Vibrational levels v = 0 to 6 of ¹³C³²S

The ³Π state of ¹³C³²S, not rotating and with electron spin ignored, is modelled in cm⁻¹ on the whole line by

H = −8.042 d²/dx² + V, V = 38440y² + 1100y³ − 800y⁴ − 700y⁵ + 800y⁶, y = 1 − e⁻ˣ < 1.

Here x = 2.1(r − 1.568) for a bond length r in Å, and the reduced mass 9.2438 u gives the kinetic coefficient K = 8.042. V was fitted to B3LYP/def2-TZVPP energies from 1.37 to 1.92 Å (rms error 1 cm⁻¹ about its unrounded minimum) and made to keep a single well outside that range; the rounded numbers define H.

Enclose the eigenvalues E₀ < … < E₆. Could a single Morse curve have these 7 levels? All claims are about this model, not about experiment.

Bounds, including derived ones and any figure marked "at least", are rounded outwards (lower ones down, upper ones up). Unless stated otherwise, widths and differences come from the printed numbers.

A lower bound on E₆ from a trial function needs one on E₇ first. The Morse curve M = 38100(y + 0.0034)² − 32 lies under V, since V − M ≈ 31.56 − 259.1y + 340y² + 1100y³ − 800y⁴ − 700y⁵ + 800y⁶ is never negative for y ≤ 1 (Sturm's theorem). Its levels, 1110.833(v + ½) − 8.042(v + ½)² − 32, are lower bounds by the min–max principle: E₀ ≥ 521.4, E₁ ≥ 1616.1, E₂ ≥ 2694.8, E₃ ≥ 3757.3, E₄ ≥ 4803.8, E₅ ≥ 5834.3, E₆ ≥ 6848.6 and E₇ ≥ 7846.8.

As trial functions take φ_v = exp(−(68.7 − v)x − 69.1e⁻ˣ) L_v^(137.4 − 2v)(138.2e⁻ˣ), with L a Laguerre polynomial. They are the eigenfunctions of a Morse curve close to 38399(y + 0.00145)², and their mean energies ε and variances σ² are rational. Kato's inequalities, ε − σ²/(β − ε) ≤ E_v ≤ ε + σ²/(ε − α) for E_(v−1) ≤ α < ε < β ≤ E_(v+1), pass each level's best bound so far to its neighbour. Going down, the first step is 6891.9719 − 229.20/(7846.8 − 6891.9719) for E₆. Going up from E₀ ≤ 553.973, the first step is 1650.0236 + 124.35/1096.0506 for E₁.

v | ε | σ² | lower | upper
0 | 553.9729 | 57.87 | 553.920 | 553.973
1 | 1650.0236 | 124.35 | 1649.908 | 1650.138
2 | 2730.1859 | 123.70 | 2730.069 | 2730.301
3 | 3794.4610 | 102.7 | 3794.363 | 3794.558
4 | 4842.8499 | 97.07 | 4842.755 | 4842.943
5 | 5875.3533 | 133.09 | 5875.222 | 5875.483
6 | 6891.9719 | 229.20 | 6891.731 | 6892.198

Lehmann's method uses all functions at once: if (H − λ)(H − 7846.8) is negative on a j-dimensional space, at least j levels lie between λ and 7846.8, and as at most 7 lie below that, E_(7−j) > λ. Take exp(−(62.7 + k)x − 69.1e⁻ˣ) for k = 0, …, N − 1, which span φ₀ to φ₆ at N = 7. With Ritz values from above, the widths for some of the levels, in parts per million of the fundamental (1096 cm⁻¹), are as follows. The first row is the table above, and the others are taken before rounding. Only the first row's time includes optimizing the exponents.

functions | E₀ | E₁ | E₃ | E₄ | E₅ | E₆ | time
one each | 48 | 210 | 180 | 170 | 240 | 430 | 800 ms
N = 7 | <0.001 | 0.015 | 4.9 | 21 | 51 | 180 | 9 ms
N = 11 | <0.001 | <0.001 | <0.001 | <0.001 | 0.0078 | 0.12 | 10 ms
N = 15 | <0.001 | <0.001 | <0.001 | <0.001 | <0.001 | <0.001 | 20 ms

For v = 2 and 3, ε is provably below E_v (by up to 0.011), so the mean alone would have been a false upper bound. The best of these enclosures for ¹³C³²S, rounded outwards, are:

v | E_v | E_v − 2E_(v−1) + E_(v−2)
0 | [553.9222, 553.9223] | –
1 | [1650.0151, 1650.0152] | –
2 | [2730.1966, 2730.1967] | [−15.9116, −15.9112]
3 | [3794.4721, 3794.4722] | [−15.9062, −15.9058]
4 | [4842.8464, 4842.8465] | [−15.9014, −15.9010]
5 | [5875.3234, 5875.3235] | [−15.8975, −15.8971]
6 | [6891.9066, 6891.9068] | [−15.8940, −15.8935]

A Morse spectrum has equal second differences, so these levels are not one. Extrapolating it from the lowest three gives 15E₂ − 24E₁ + 10E₀ for v = 6. That lies in [6891.8062, 6891.8111], and is too low by at least 0.095 cm⁻¹.

Gaps and ratios use the printed bounds unless stated. Intermediate decimals and uncertified values are each rounded from full precision.